Temple and Schur bounds for Cu₅ as a square pyramid

All 5 sites are Cu²⁺ (s = 1/2). H = Σ J Sᵢ·Sⱼ over 8 bonds (model values, cm⁻¹):
J = 45 on 1–2
J = 40 on 1–4, 2–3, 3–4
J = −10 on 1–5, 2–5, 3–5, 4–5
Bound E(S), the lowest energy of total spin S, and find the ground state's spin.

Bounds are rounded outwards (lower ones down, upper ones up), and the terms of Schur's sum are rounded up. Errors and differences come from the printed numbers.

With S(…) summing spins, H is H₀ = 40 S(1,3)·S(2,4) − 10 S(1,2,3,4)·S₅ plus V = 5 S₁·S₂. If S(1,3), S(2,4) and S(1,2,3,4) have spins a, b and c, H₀ has Kambe's levels ε = −20 a(a+1) − 20 b(b+1) + 25 c(c+1) − 5 S(S+1) + 3.75. Also 5 S₁·S₂ ≥ −5×(1/2)×(1/2 + 1) = −3.75.

By Weyl, a sector's nth level is at least its nth ε − 3.75; ρ is this bound for n = 2. Its first Kambe state has ⟨H⟩ = η ≥ E, where each bond of V adds J × projection factors × the dot product of the groups it joins. V's squared elements w to other states follow from 6j symbols, and only nonzero ones are listed. Temple gives E ≥ η − Σw/(ρ − η) if η < ρ. The Schur complement gives E ≥ L if L < ρ and Σ w/(ε − 3.75 − L) ≤ η − L.

S = 1/2, 5 multiplets: (a, b, c) = (1, 1, 0) at ε = −80, (1, 1, 1) at −30, (0, 0, 0) at 0, (0, 1, 1) at 10, …
  η = −80 + 5×(1/2)×(1/2)×(−2) = −82.5, and ρ = −33.75.
  To (0, 0, 0) at 0: w = 5²×3/16 = 4.6875
  Temple: E ≥ −82.5 − 4.6875/48.75 ≥ −82.5962.
  Schur: L = −82.5595 works, as 4.6875/78.8095 ≤ 0.05948 ≤ 0.0595.

S = 3/2, 4 multiplets: (a, b, c) = (1, 1, 1) at ε = −45, (0, 1, 1) at −5, (1, 0, 1) at −5, (1, 1, 2) at 55.
  η = −45 + 5×(1/2)×(1/2)×(−1) = −46.25, and ρ = −8.75.
  To (0, 1, 1) at −5: w = 5²×1/8 = 3.125
  To (1, 0, 1) at −5: w = 5²×1/8 = 3.125
  Temple: E ≥ −46.25 − 6.25/37.5 ≥ −46.4167.
  Schur: L = −46.416 works, as 3.125/37.666 + 3.125/37.666 ≤ 0.08297 + 0.08297 = 0.16594 ≤ 0.166.

Diagonalization certifies −82.556780 ≤ E(1/2) ≤ −82.556779. Errors from that upper end, relative to η − E ≈ −82.5 + 82.556779 = 0.056779, with Schur and Ritz keeping the lowest Kambe states exactly:
  Weyl: ≥ −83.75 (2102%)
  Temple: ≥ −82.5962 (69%)
  1 to 2 states: ≥ −82.5595 (4.8%), ≤ −82.5 (100%)
  3 states: ≥ −82.556780 (<0.01%), ≤ −82.556779 (<0.01%)

For other spins Weyl gives E(5/2) ≥ 26.25 from (1, 1, 2). So S = 1/2 is lowest, by between −46.416 + 82.556779 = 36.140779 and −46.25 + 82.55678 = 36.30678 cm⁻¹.